Order of two Bloch levels at Γ in a body-centred tetragonal lattice with space group I4₁22

A particle in the infinite continuum has H = −∇² + V, with

V = 3 C₁
C₁ = cos(2x + y) cos z − cos(2x − y) sin z + cos(x + 2y) cos z + cos(x − 2y) sin z

The coordinates are the phases bᵢ·r of the conventional cell's reciprocal basis, so ∇² = ∂x² + ∂y² + 1.5∂z², with energies in units of ħ²b₁²/2m. Reciprocal vectors G = (h, j, l) have integer entries with h + j + l even, and |G|² = h² + j² + 1.5l².

At Bloch vector k = (0, 0, 0), sector A is odd under (x, y, z) → (−x, −y, z) and (y, x, −z). Sector B is even under (−y, −x, −z), and odd under (−x, y + π, −z + π/2). Bound their lowest levels, E_A and E_B, and Δ = E_B − E_A.

Bounds are rounded outwards (lower ones down, upper ones up), and each term in a sum's upper bound is rounded up. Percentages and bounds on Δ come from the printed numbers.

Term by term V ≥ −(3×4) = −12, and subdividing the cell proves V ≥ v = −7.47.

Sector A has symmetrized waves of kinetic energy 2, 2.5, 2.5, …, of which five are needed.

function | kinetic energy t | mean square
f₁ = sin(x − y) | 2 | 1/2
f₂ = sin x sin z + sin y sin z | 2.5 | 1/2
f₃ = sin(2x + y) cos z − sin(x + 2y) cos z | 6.5 | 1/2
f₄ = sin 3x cos z − sin 3y cos z | 10.5 | 1/2
f₅ = sin(3x − 2y) sin z − sin(2x − 3y) sin z | 14.5 | 1/2

C₁f₁ = (1/2) f₂ + (1/2) f₃ + (1/2) f₄ − (1/2) f₅
Vf₁ = 1.5 f₂ + 1.5 f₃ + 1.5 f₄ − 1.5 f₅

So f₁ has energy θ = 2, and squared couplings (after normalization) w₂ = 1.5² = 2.25, w₃ = 1.5² = 2.25, w₄ = 1.5² = 2.25 and w₅ = 1.5² = 2.25. W = V − v is nonnegative with mean 7.47 in f₁, so Cauchy–Schwarz gives W ≥ |Wf₁⟩⟨Wf₁|/⟨f₁, Wf₁⟩ (Aronszajn). This rank-one term lifts the lowest level of −∇² + v from −5.47 to at least E, for any E between that and the next level, −4.97, at which Σ w/(t + v − E) ≤ 7.47²/(E + 5.47) − 7.47. At E = −5 the left side is 2.25/0.03 + 2.25/4.03 + 2.25/8.03 + 2.25/12.03 ≤ 75.000 + 0.559 + 0.281 + 0.188 = 76.028 and the right is at least 111.255, so E_A ≥ −5. V averages 0 in f₂, so f₁ + u f₂ has energy (2 + 3 u + 2.5 u²)/(1 + u²), and u = −0.85 gives E_A ≤ 0.73.

Sector B starts at t = 2, 2.5, 6, …, of which five are needed.

function | t | mean square
g₁ = cos x cos y | 2 | 1/4
g₂ = cos x cos z − cos x sin z + cos y cos z + cos y sin z | 2.5 | 1
g₃ = cos(2x + y) cos z + cos(2x − y) sin z + cos(x + 2y) cos z − cos(x − 2y) sin z | 6.5 | 1
g₄ = cos 3x cos z − cos 3x sin z + cos 3y cos z + cos 3y sin z | 10.5 | 1
g₅ = cos(3x + 2y) cos z − cos(3x − 2y) sin z + cos(2x + 3y) cos z + cos(2x − 3y) sin z | 14.5 | 1

C₁g₁ = (1/4) g₂ + (1/4) g₃ + (1/4) g₄ + (1/4) g₅
Vg₁ = 0.75 g₂ + 0.75 g₃ + 0.75 g₄ + 0.75 g₅

Here θ = 2, and w₂ = 0.75²×4 = 2.25, w₃ = 0.75²×4 = 2.25, w₄ = 0.75²×4 = 2.25 and w₅ = 0.75²×4 = 2.25. Now W has mean 7.47, and E = −5 lies between −5.47 and −4.97. The sum is 2.25/0.03 + 2.25/4.03 + 2.25/8.03 + 2.25/12.03 ≤ 75.000 + 0.559 + 0.281 + 0.188 = 76.028, against 7.47²/0.47 − 7.47 ≥ 111.255, so E_B ≥ −5. V averages 0 in g₂, so g₁ + u g₂ has energy (2 + 6 u + 10 u²)/(1 + 4 u²), and u = −0.42 gives E_B ≤ 0.73.

So far −5.73 ≤ Δ ≤ 5.73, which leaves the order open. Now let P project on a sector's n functions of least kinetic energy, listed above or not. Ritz's upper bound ignores the rest. Schur's lower bound keeps the couplings to them, but lowers V to −7.47 among them. Aronszajn's lowers W = V + 7.47 ≥ 0 to WP(PWP)⁻¹PW, and also bounds the second level, which Temple's inequality needs.

sector | n | Ritz (upper) | Schur | Aronszajn | Temple | (upper − best lower)/splitting | time
A | 1 | 2.00 | −5.33 | −5.00 | no bound | 1769% | 4 ms
A | 3 | 0.73 | −3.93 | −3.56 | no bound | 1084% | 4 ms
A | 8 | 0.35 | −1.70 | −1.18 | −182.03 | 387% | 5 ms
A | 19 | −0.22 | −0.60 | −0.55 | −2.20 | 83% | 6 ms
A | 43 | −0.410 | −0.438 | −0.436 | −0.696 | 6.6% | 10 ms
A | 103 | −0.43035 | −0.43092 | −0.43090 | −0.44103 | 0.14% | 28 ms
A | 227 | −0.4308240 | −0.4308268 | −0.4308268 | −0.4309162 | 0.00071% | 0.1 s
B | 1 | 2.00 | −5.33 | −5.00 | no bound | 1769% | 4 ms
B | 3 | 0.73 | −2.32 | −1.58 | no bound | 584% | 4 ms
B | 7 | 0.34 | −0.59 | −0.41 | −4.64 | 189% | 5 ms
B | 16 | −0.012 | −0.048 | −0.045 | −0.248 | 8.3% | 5 ms
B | 39 | −0.0328 | −0.0356 | −0.0355 | −0.0658 | 0.68% | 8 ms
B | 89 | −0.035002 | −0.035022 | −0.035022 | −0.035457 | 0.0051% | 19 ms
B | 196 | −0.03501931 | −0.03501934 | −0.03501934 | −0.03501987 | 7.6×10⁻⁶% | 69 ms

Hence 0.39580466 ≤ Δ ≤ 0.39580749, and A is lower. Among all the levels at this k (uncertified), E_A is shared by bands 2 and 3 and E_B is band 5.

First-order perturbation theory gives Δ = 0, missing the splitting. Second order gives 2 − 2.25/0.5 − 2.25/4.5 − 2.25/8.5 − 2.25/12.5 ≈ −3.4447 for A, which is provably too low, by about 761% of |Δ|. For B it gives 2 − 2.25/0.5 − 2.25/4.5 − 2.25/8.5 − 2.25/12.5 ≈ −3.4447, which is provably too low, by about 861% of |Δ|.

Against E_A ≈ −0.431, at n = 8 the Ritz value, 0.347, is 0.778 too high and the Schur bound, −1.694, is 1.263 too low. The omitted part of the state has mean kinetic energy 10 and mean potential −1.9 (uncertified), where the bound assumes −7.47. Giving every omitted function the least of their kinetic energies, 8, makes the Schur bound −2.454, which multiplies its error by 1.6. Using the floor −12 instead makes the Schur bound −4.867, which multiplies its error by 3.5.